Carrying a lower bound's operators from one geometry to the next: 6 electrons in 5 orbitals of nitrous acid with its N–O3 bond stretched to 1.40 Å

Nitrous acid (HNO₂, SMILES ON=O, with its heavy atoms numbered from the left), with its N–O3 bond stretched from 1.19 to 1.40 Å. We keep 6 electrons in 5 localized RHF/cc-pVDZ orbitals, and freeze the other 18. Filled in the mean field: 1 = sp(N), 2 = p(O1), 3 = σ(N–O3). Empty: 4 = σ*(N–O3), 5 = π*(N–O3).

Let a_p and b_p remove an up and a down electron from orbital p, and E_pq = a_p†a_q + b_p†b_q. Then H = Σ h_pq E_pq + ½ Σ (pq|rs) (E_pq E_rs − δ_qr E_ps) is defined by these rounded integrals, with h_pq = h_qp and (pq|rs) = (qp|rs) = (rs|pq). Any others are set to zero. That can drop small repulsion integrals, apart from their mean field, which we add to h. With that and the rounding, this H is only a model of the active space. Energies are in millihartree.
h11 = −3261, h22 = −2662, h33 = −3421, h44 = −2419, h55 = −2784, h13 = −213, h14 = −22, h25 = −158, h34 = −382
(11|11) = 818, (11|22) = 349, (11|33) = 501, (11|44) = 503, (11|55) = 567, (22|22) = 705, (22|33) = 320, (22|44) = 317, (22|55) = 389, (33|33) = 802, (33|44) = 724, (33|55) = 555, (44|44) = 715, (44|55) = 552, (55|55) = 573
(12|12) = 7, (13|13) = 21, (14|14) = 38, (15|15) = 74, (23|23) = 2, (24|24) = 3, (25|25) = 69, (34|34) = 208, (35|35) = 24, (45|45) = 32
(11|13) = 4, (11|14) = −33, (11|25) = 77, (11|34) = 146, (22|13) = −7, (22|14) = −15, (22|25) = −118, (22|34) = 56, (33|13) = 29, (33|14) = 52, (33|25) = 75, (33|34) = 4, (44|13) = 15, (44|14) = 39, (44|25) = 73, (44|34) = −29, (55|13) = 14, (55|14) = 11, (55|25) = 61, (55|34) = 63
(12|15) = 21, (12|35) = 5, (12|45) = 5, (13|14) = 24, (13|25) = 5, (13|34) = 18, (14|25) = 5, (14|34) = −14, (15|23) = 5, (15|24) = 4, (15|35) = 19, (15|45) = 20, (23|24) = 2, (23|35) = 7, (23|45) = 5, (24|35) = 4, (24|45) = 8, (25|34) = 9, (35|45) = 14

E₀ is the lowest energy of this finite-basis H for 6 electrons with total spin 0. ⟨H⟩ is linear in the moments γ_pq = ⟨E_pq⟩ and Γ(pq|rs) = ⟨E_pq E_rs⟩ − δ_qr γ_ps, the spin-free one- and two-electron reduced density matrices (RDMs). As H is real, we can take the state to be real, with γ_pq = γ_qp and Γ(pq|rs) = Γ(rs|pq) = Γ(qp|sr). Minimizing ⟨H⟩ over all values of the moments that meet a chosen set of necessary conditions is a semidefinite program, and gives a lower bound (the variational 2-RDM method, or bootstrap).

Our operators are the excitations E_pq, the triplet excitations M_pq = √6 b_p†a_q, the singlet pairs S_pq = b_q a_p + b_p a_q, the triplet pairs T_pq = √6 a_q a_p, the hole pairs S† and T†, and c_p = √2 a_p and c†. The square roots only clear fractions. Averaging a state over all directions of its spin leaves γ and Γ unchanged, so we always do so, for trial states too. Then γ and Γ determine the averages of our operators' products. Normal ordering gives
⟨E_pq†E_rs⟩ = δ_pr γ_qs + Γ(qp|rs)
⟨T_pq†T_rs⟩ = Γ(pr|qs) − Γ(ps|qr)
For holes, add 2δ_pq w_rs + 2δ_rs w_pq − δ_ps w_rq − δ_rq w_ps to each Γ(pq|rs), where w = δ − γ.

The N-representability conditions that we impose are:
- Sum rules, two for the number of electrons and one for the total spin: Σ γ_pp = 6, Σ_r Γ(pq|rr) = 5γ_pq and Σ_r Γ(pr|rq) = −γ_pq.
- Box bounds: 0 ≤ γ_pp ≤ 2, 0 ≤ Γ(pp|qq) ≤ 4, and any other γ is within ±1 and Γ within ±2.
- ⟨A†A⟩ ≥ 0 for each single operator A above.
- The square O†O has ⟨O†O⟩ ≥ 0 for every real combination O of the operators in a chosen basis, so that their moment matrix ⟨A†B⟩ is positive semidefinite. It has a block for each type of operator, and the constant 1 counts as type E. Complete blocks give the P (S, T), Q (S†, T†) and G (E, M) conditions.

This H is small enough to diagonalize, so we do that first. To make a trial state, we take the main kets of the exact lowest state, and optimize and round their amplitudes. This trial state, which we don't normalize, gives an upper bound. In its kets, pq creates the singlet pair a_p†b_q† + a_q†b_p†, and pp creates a_p†b_p†.
ψ = 200|11 22 33⟩ − 23|11 22 44⟩ − 15|22 33 55⟩ − 12|11 33 55⟩ + 4|11 25 33⟩ − 4|13 22 44⟩ − 4|22 33 44⟩ − 3|11 22 55⟩ + 2|22 44 55⟩ + |11 23 45⟩ + |11 44 55⟩ − |22 34 55⟩
Its energy is U ≈ −11778.034, and its correlation energy, counted from its first ket, is 35. The orbitals hold 1.99, 1.99, 1.97, 0.03 and 0.02 electrons. By the gap we mean U minus the lower bound, and by a gain or loss a rise or fall of the lower bound. We also solve with complete blocks beforehand, and use that bound and E₀ to judge our progress and decide when to stop.

We start with these operators in the basis:
Complete blocks: M, S, S†, T
The bound is then −11784.84.

At each step we look for single operators or small groups that would rule out the current minimizer, and shortlist them, mainly by cheap estimates that use ψ. We try each candidate by solving again, and keep the one that raises the bound most per operator. Those that we show or work through are picked afterwards: the winner, and a sample that favours large gains and violations. Choices are made before rounding, and ties or very near ties are broken arbitrarily. Gains, losses and computed bounds follow from the rounded gaps, so a very small gain or loss shows as zero. Moments, matrix entries, weights and other diagnostics are each rounded from unrounded values, so they can disagree in the last digits, or show as zero when small. Numbers are computed in floating point unless they are called proved. Proved bounds are rounded outwards, and the windows between them come from the printed numbers, as do percentages. By the minimizer we mean the optimal moments, taken near their analytic centre if they aren't unique.

The dual solution is a certificate: it writes ⟨H⟩ as the bound plus nonnegative terms, such as weighted squares. A term's slack is its value in ψ, so the slacks add up to the gap and show where the bound, or ψ, falls short. In a tight certificate, an operator's square can therefore have a large weight only if the operator nearly annihilates ψ. A certificate's split into squares isn't unique, so squares that we quote in different places can come from different splits. If a square averages to −v at the minimizer, forcing it up to zero should raise the bound by about kv²/2, where k is its stiffness. A new operator often gains more than that, since it allows other squares too. One extra solve gives the stiffness of every square: 1/k = gᵀ(∇²Φ)⁻¹g, where g is the gradient of that average with respect to the independent moments, and Φ = −μ Σ log det is the interior-point solver's barrier, summed over the blocks and scalar inequalities, at the central path's point with μ = gap/200.

Step 1. The gap is 6.81. We try 22 candidates, and show 8.
Slack in each block or other part of the certificate, leaving out any that rounds to zero: M 2.8, S 0.2, S† 2.9, T 0.9.
Terms with most slack, taking at most one from each block: the square of M23 + 0.96 M24 + 0.82 M21 + 0.6 M12 + … with weight 18 has 1.1; the square of S15† + 0.83 S35† + 0.09 S23† + … with weight 93 has 1.1; the square of T45 − 0.88 T35 + 0.21 T24 − 0.1 T23 + … with weight 11 has 0.9.
(a) The minimizer has Γ(25|34) = −0.30 (−0.01 in ψ; coefficient 18 in ⟨H⟩, counting every term with this moment), γ33 = 1.97, γ55 = 0.038, Γ(25|52) = −0.025 and Γ(34|43) = 0.00. For O = E25 + 0.2 E43,
⟨O†O⟩ = [γ55 + Γ(25|52)] + 0.04[γ33 + Γ(34|43)] + 0.4Γ(25|34) = 0.013 + 0.079 − 0.120 = −0.028, against 0.084 in ψ.
Adding E25 and E43 would give the enlarged matrix the lowest eigenvalue −0.032, whose eigenvector's square has stiffness 1400, which suggests a gain of 0.72. They gain 0.92.
(b) The minimizer has γ14 = 0.009 (0.000 in ψ; coefficient −44 in ⟨H⟩) and γ44 = 0.0312 (0.0285 in ψ). For A = T34† and B = T13†,
⟨A†A⟩ = 6 − 3γ33 − 3γ44 + Γ(33|44) − Γ(34|43) = 0.0017
⟨A†B⟩ = 3γ14 + Γ(13|34) − Γ(14|33) = 0.0154, ⟨B†B⟩ = 6 − 3γ11 − 3γ33 + Γ(11|33) − Γ(13|31) = 0.034
So O = A − 0.4B has ⟨O†O⟩ = −0.0052, against 0.0016 in ψ.
Adding T13† and T34† would give eigenvalue −0.0044 and stiffness 5800, so we expect 0.06. They gain 0.12.
(c) The minimizer has Γ(25|34) = −0.301 (−0.01 in ψ; coefficient 18 in ⟨H⟩), γ22 = 1.99, γ44 = 0.031, Γ(25|43) = −0.01, Γ(34|34) = −0.24 and Γ(34|43) = −0.001. For O = E34 + 0.2 E52 + 0.1 E43,
⟨O†O⟩ = [γ44 + Γ(34|43)] + 0.04[γ22 + Γ(25|52)] + 0.01[γ33 + Γ(34|43)] + 0.4Γ(25|34) + 0.2Γ(34|34) + 0.04Γ(25|43) = 0.030 + 0.079 + 0.020 − 0.120 − 0.048 + 0.000 = −0.039, against 0.077 in ψ.
Adding E34, E43 and E52 would give eigenvalue −0.043 and stiffness 1200, so we expect 1.1. They gain 1.75.
Gains from other candidates: E25, E34 and E43 → 1.27; T12† and T15† → 0.01; T12† and T24† → 0.02; T15†, T24† and T35† → 0.04; T25† and T34† → 0.01.
We keep E34, E43 and E52.

In tables, O combines the new operators, and perhaps some already in the basis, so that its square has a negative average at the minimizer.

Steps 2 and 3, showing only what we keep:
step | gap | add | O | ⟨O†O⟩ | in ψ | gain
2 | 5.06 | E55 | E34 − 0.4 E55 + 0.1 E43 | −0.010 | 0.0066 | 0.67
3 | 4.39 | E31 | E34 − 0.4 E31 + 0.12 E43 + 0.03 E52 | −0.0031 | 0.0067 | 0.34

With 5 operators added, the gap is 4.05. We stop here, and accept this gap against the 1.689 that complete blocks would leave. We try removing each operator in turn, and drop 20 that add little. We keep these, with a gap of 4.15:
Complete blocks: S†
Block E: E31, E34, E43, E52, E55
Block M: all but M44
Block S: S11, S13, S33, S34, S44, S55

The sum-of-squares certificate for the conditions that we chose, rounded to rational numbers and verified in exact arithmetic, proves E₀ ≥ −11782.19. These are some of its main squares:
weight | operator | slack
208 | S44 − 0.21 S34 + 0.12 S33 − 0.04 S13 + … | 0.08
184 | E34 − 0.18 E31 − 0.15 E55 + 0.12 E43 + … | 0.62
107 | S11† + 0.3 S13† − 0.17 S14† + 0.15 S33† + … | 0.21
99 | S33† + 0.27 S13† + 0.27 S14† + 0.11 S44† + … | 0.11
To see why S44 and S33 go together, note that S44|11 22 44⟩ = S33|11 22 33⟩. These kets have amplitudes −23 and 200 in ψ, so they cancel in S44 + 0.12 S33. Its square averages to 0.0049 in ψ, against 0.057 for S44 alone.
Note that E34|11 22 44⟩ = E43|11 22 33⟩. These kets have amplitudes −23 and 200 in ψ, so they cancel in E34 + 0.12 E43. Its square averages to 0.0010 in ψ, against 0.027 for E34 alone.
Since S11† puts an electron into the nearly full sp(N), it nearly annihilates ψ, and its square averages to only 0.024 there.

With the trial state, we have proved −11782.19 ≤ E₀ ≤ −11778.03, a window of 4.16, or 12% of ψ's correlation energy. Our earlier diagonalization gave E₀ ≈ −11778.32, so the lower bound is off by 3.87 and the upper by 0.29.

The next geometry: 6 electrons in 5 orbitals of nitrous acid with its N–O3 bond stretched to 2.35 Å. The orbitals are now 1 = p(N), 2 = πz(O1–N), 3 = s(N), 4 = πz*(O1–N), 5 = p(O3). We number each geometry's orbitals to match the last as well as we can, by their names, integrals and mean-field density, and carry each operator over by those numbers. H now has these integrals:
h11 = −3045, h22 = −2732, h33 = −3449, h44 = −3021, h55 = −1368, h13 = −21, h15 = −322, h24 = 252, h35 = 164
(11|11) = 660, (11|22) = 377, (11|33) = 640, (11|44) = 592, (11|55) = 284, (22|22) = 672, (22|33) = 353, (22|44) = 457, (22|55) = 190, (33|33) = 736, (33|44) = 635, (33|55) = 277, (44|44) = 665, (44|55) = 246, (55|55) = 765
(12|12) = 5, (13|13) = 120, (14|14) = 30, (15|15) = 39, (23|23) = 14, (24|24) = 103, (34|34) = 113, (35|35) = 14, (45|45) = 3
(11|13) = 10, (11|15) = 88, (11|24) = −94, (11|35) = −37, (22|13) = 3, (22|15) = 42, (22|24) = 117, (22|35) = −17, (33|13) = 5, (33|15) = 85, (33|24) = −115, (33|35) = −53, (44|13) = 8, (44|15) = 82, (44|24) = −83, (44|35) = −43, (55|13) = −46, (55|15) = −88, (55|24) = −25, (55|35) = 29
(12|14) = −12, (12|45) = −3, (13|15) = 4, (13|24) = −2, (13|35) = 21, (14|25) = −2, (14|34) = 4, (14|45) = 7, (15|24) = −17, (15|35) = −17, (23|34) = −38, (23|45) = 4, (24|35) = 10, (25|34) = 3, (34|45) = −11

As before, we first diagonalize H, solve with complete blocks, and make a trial state:
ψ = 200|11 22 33⟩ − 20|11 33 44⟩ − 19|11 22 44⟩ − 17|22 33 44⟩ − 8|11 24 33⟩ + 7|15 24 33⟩ − 7|22 33 55⟩ − 6|15 22 33⟩ − 3|11 24 35⟩ + 3|15 33 44⟩ + 2|11 22 35⟩ − 2|13 22 55⟩ + 2|14 25 33⟩ + 2|24 33 55⟩ − |11 22 55⟩ − |11 25 34⟩ − |11 35 44⟩ + |33 44 55⟩
Its energy is U ≈ −11209.726, and its correlation energy, counted from its first ket, is 28. The orbitals hold 1.98, 1.97, 1.98, 0.06 and 0.01 electrons.

With the same 50 operators, the bound is −11263.4 and the gap is 53.7. This is what removing some of them would lose, for the last H and for this one:
operator | loss before | loss now
E31 | 0.37 | 0.1
M14 | 0.63 | 9.6
M31 | 0.30 | 1.0
S13 | 0.78 | 3.1
S23† | 0.16 | 1.1
S44† | 3.21 | 26.0
S55† | 10.63 | 0.6

Steps 1 to 3, showing only what we keep:
step | gap | add | O | ⟨O†O⟩ | in ψ | gain
1 | 53.7 | S15 | S55 − 0.6 S15 | −0.21 | 0.002 | 10.3
2 | 43.4 | E15, E24, E42 | E15 − 0.6 E24 − 0.6 E42 | −0.82 | 0.47 | 28.1
3 | 15.25 | E44 | E55 − 0.9 E44 − 0.5 E15 | −0.15 | 0.085 | 6.20

Step 4. The gap is 9.05. We try 25 candidates, and show 11.
Slack by part: single operators 0.2, E 3.8, M 3.4, S 0.6, S† 1.1.
Terms with most slack: the square of E55 − 0.9 E15 + 0.69 E24 − 0.48 E44 + … with weight 76 has 3.0; the square of M21 − 0.83 M34 − 0.74 M45 − 0.56 M23 + … with weight 24 has 1.0.
(a) The minimizer has Γ(15|24) = 0.27 (0.11 in ψ; coefficient −34 in ⟨H⟩). For A = E24, B = E15, C = E42 and D = E51,
⟨A†A⟩ = γ44 + Γ(24|42) = 0.054
⟨A†B⟩ = Γ(15|42) = −0.012, ⟨B†B⟩ = γ55 + Γ(15|51) = 0.067
⟨A†C⟩ = Γ(24|24) = −0.239, ⟨B†C⟩ = Γ(15|24) = 0.27, ⟨C†C⟩ = γ22 + Γ(24|42) = 1.92
⟨A†D⟩ = Γ(15|24) = 0.270, ⟨B†D⟩ = Γ(15|15) = −0.11, ⟨C†D⟩ = Γ(15|42) = −0.01, ⟨D†D⟩ = γ11 + Γ(15|51) = 1.96
So O = A − 0.6B + 0.2C − 0.2D has ⟨O†O⟩ = −0.046, against 0.044 in ψ.
Adding E51 would give eigenvalue −0.034 and stiffness 2600, so we expect 1.5. It gains 2.03.
(b) The minimizer has Γ(15|24) = 0.27 (0.11 in ψ; coefficient −34 in ⟨H⟩) and Γ(24|35) = −0.21 (−0.05 in ψ; coefficient 20 in ⟨H⟩). For A = E24, B = E51 and C = E53,
⟨A†A⟩ = γ44 + Γ(24|42) = 0.0542
⟨A†B⟩ = Γ(15|24) = 0.270, ⟨B†B⟩ = γ11 + Γ(15|51) = 1.96
⟨A†C⟩ = Γ(24|35) = −0.215, ⟨B†C⟩ = γ13 + Γ(15|53) = −0.02, ⟨C†C⟩ = γ33 + Γ(35|53) = 1.93
So O = A − 0.14B + 0.1C has ⟨O†O⟩ = −0.0061, against 0.053 in ψ.
Adding E51 and E53 would give eigenvalue −0.056 and stiffness 1700, so we expect 2.7. They gain 3.42, and separately they gain 2.03 and 1.10.
Gains from other candidates: E11 → 0.15; E25 → 0.28; E35 → 1.78; E35, E51 and E53 → 4.30; S24 → 0.11; S35 → 0.41; T14†, T25† and T34† → 0.66; T14†, T25† and T45† → 0.63; T23† and T25† → 0.15.
We keep E51, which moves an electron from p(N) to p(O3). The new certificate has E51 in the square of E24 − 0.76 E15 + 0.74 E55 − 0.1 E51 + …, with weight 64, and its cross terms with E51 supply −13 of the coefficient −34 of Γ(15|24) in ⟨H⟩.

Step 5. The gap is 7.02. We try 25 candidates, and show 6.
add | lowest eigenvector of the enlarged matrix | eigenvalue −v | eigenvector's square in ψ | k | kv²/2 | gain
E22 | 0.9 E24 + 0.3 E31 − 0.1 E15 + 0.06 E22 + … | −0.010 | 0.010 | 10000 | 0.50 | 0.49
E25 | 0.9 E34 − 0.4 E25 + 0.1 E43 − 0.05 E52 | −0.010 | 0.0059 | 3500 | 0.18 | 0.33
E35 | 0.8 E35 + 0.6 E24 + 0.2 E42 + 0.2 E55 + … | −0.053 | 0.017 | 1100 | 1.5 | 1.97
E53 | 0.9 E24 − 0.3 E15 + 0.2 E31 + 0.1 E53 + … | −0.024 | 0.024 | 2700 | 0.78 | 1.39
S35 | 0.9 S55 + 0.4 S35 − 0.3 S15 + 0.04 S44 + … | −0.0075 | 0.0032 | 4700 | 0.13 | 0.47
T14†, T25†, T45† | 0.7 T25† − 0.7 T14† − 0.07 T45† | −0.041 | 0.020 | 550 | 0.46 | 0.64
We keep E35, which moves an electron from p(O3) to s(N). Since E35 takes an electron from the nearly empty p(O3), it nearly annihilates ψ, and its square averages to only 0.0019 there. The new certificate has E35 in the square of E24 + 0.94 E55 + 0.9 E35 + 0.18 E42 + …, with weight 30, and its cross terms with E35 supply 10 of the coefficient 20 of Γ(24|35) in ⟨H⟩.

Steps 6 and 7, showing only what we keep:
step | gap | add | O | ⟨O†O⟩ | in ψ | gain
6 | 5.05 | E22 | E24 + 0.12 E42 − 0.07 E51 + 0.06 E22 | −0.0048 | 0.0059 | 0.40
7 | 4.65 | 1 | E55 − 0.8 E15 + 0.75 E22 − 1.6 | −0.020 | 0.027 | 0.82

With 9 operators added, the gap is 3.83. We stop here, and accept this gap against the 1.828 that complete blocks would leave. We try removing each operator in turn, and drop E34, E43, E52, M53, S34 and S25†, which add little. The gap is then 3.90.

The sum-of-squares certificate for the conditions that we chose, rounded to rational numbers and verified in exact arithmetic, proves E₀ ≥ −11213.63. These are some of its main squares:
weight | operator | slack
127 | S33† + 0.29 S11† + 0.26 S13† + 0.22 S22† + … | 0.08
121 | E24 + 0.36 E55 − 0.32 E15 − 0.51 + … | 0.65
107 | S22† + 0.72 S24† + 0.09 S35† + 0.07 S44† + … | 0.11
53 | M34 − 0.1 M43 + 0.06 M12 − 0.05 M23 + … | 0.12
Note that S22†|11 33 44⟩ = S44†|11 22 33⟩. These kets have amplitudes −20 and 200 in ψ, so they cancel in S22† + 0.1 S44†. Its square averages to 0.0013 in ψ, against 0.041 for S22† alone.

With the trial state, we have proved −11213.63 ≤ E₀ ≤ −11209.72, a window of 3.91, or 14% of ψ's correlation energy. Our earlier diagonalization gave E₀ ≈ −11210.01, so the lower bound is off by 3.62 and the upper by 0.29.

The next geometry: 6 electrons in 5 orbitals of nitrous acid with its N–O3 bond stretched to 2.90 Å. H now has these integrals:
h11 = −3070, h22 = −2724, h33 = −3443, h44 = −3022, h55 = −1060, h13 = −4, h15 = −171, h24 = 250, h35 = 76
(11|11) = 682, (11|22) = 381, (11|33) = 650, (11|44) = 603, (11|55) = 202, (22|22) = 673, (22|33) = 352, (22|44) = 454, (22|55) = 153, (33|33) = 737, (33|44) = 638, (33|55) = 203, (44|44) = 668, (44|55) = 185, (55|55) = 794
(12|12) = 5, (13|13) = 122, (14|14) = 31, (15|15) = 9, (23|23) = 13, (24|24) = 100, (34|34) = 114, (35|35) = 3
(11|13) = 4, (11|15) = 48, (11|24) = −94, (11|35) = −18, (22|15) = 22, (22|24) = 117, (22|35) = −8, (33|15) = 45, (33|24) = −114, (33|35) = −24, (44|13) = 3, (44|15) = 43, (44|24) = −83, (44|35) = −20, (55|13) = −27, (55|15) = −45, (55|24) = −14, (55|35) = 13
(12|14) = −12, (13|35) = 11, (14|34) = 2, (14|45) = 3, (15|24) = −9, (15|35) = −3, (23|34) = −37, (24|35) = 4, (34|45) = −5

As before, we first diagonalize H, solve with complete blocks, and make a trial state:
ψ = 500|11 22 33⟩ − 51|22 33 44⟩ − 48|11 22 44⟩ − 46|11 33 44⟩ − 14|11 24 33⟩ + 8|15 24 33⟩ − 6|15 22 33⟩ + 4|15 33 44⟩ − 3|22 33 55⟩ − 2|11 24 35⟩ + 2|13 22 44⟩ + |24 33 55⟩
Its energy is U ≈ −11153.987, and its correlation energy, counted from its first ket, is 24. The orbitals hold 1.98, 1.98, 1.98, 0.06 and 0.00 electrons.

With the same 53 operators, the bound is −11154.971 and the gap is 0.984. This is what removing some of them would lose, for the last H and for this one:
operator | loss before | loss now
E15 | 3.72 | 0.797
E31 | 0.58 | 0.000
M31 | 0.25 | 0.087
M41 | 1.03 | 0.399
M42 | 0.50 | 0.474
M45 | 1.55 | 0.842
S15 | 1.52 | 0.425
S22† | 9.01 | 7.44
S35† | 0.32 | 0.036
S44† | 17.15 | 17.04

We add nothing here, and accept this gap against the 0.418 that complete blocks would leave. We try removing each operator in turn, and drop E31, E44, S33, S44, S12†, S23† and S45†, which add little. The gap is then 1.030.

The sum-of-squares certificate for the conditions that we chose, rounded to rational numbers and verified in exact arithmetic, proves E₀ ≥ −11155.017. These are some of its main squares:
weight | operator | slack
131 | E24 + 0.47 E55 + 0.36 E22 − 0.66 + … | 0.53
117 | S33† + 0.27 S22† + 0.26 S11† − 0.16 S24† + … | 0.02
108 | S22† + 0.51 S24† + 0.09 S44† + 0.09 S11† + … | 0.01
68 | M34 − 0.13 M14 − 0.1 M43 + 0.05 M32 + … | 0.07
Note that S22†|11 33 44⟩ = S44†|11 22 33⟩. These kets have amplitudes −46 and 500 in ψ, so they cancel in S22† + 0.092 S44†. Its square averages to 0.00037 in ψ, against 0.033 for S22† alone.

With the trial state, we have proved −11155.017 ≤ E₀ ≤ −11153.986, a window of 1.031, or 4.3% of ψ's correlation energy. Our earlier diagonalization gave E₀ ≈ −11154.039, so the lower bound is off by 0.978 and the upper by 0.053.

Here is a summary, with the gap that each H has if we give it the final basis, or complete blocks:
N–O3 in Å | gap at first | added | dropped | kept | gap then | with the final basis | with complete blocks
1.4 | 6.81 | 5 | 20 | 50 | 4.15 | 16.04 | 1.689
2.35 | 53.7 | 9 | 6 | 53 | 3.90 | 6.33 | 1.828
2.9 | 0.984 | 0 | 7 | 46 | 1.030 | 1.030 | 0.418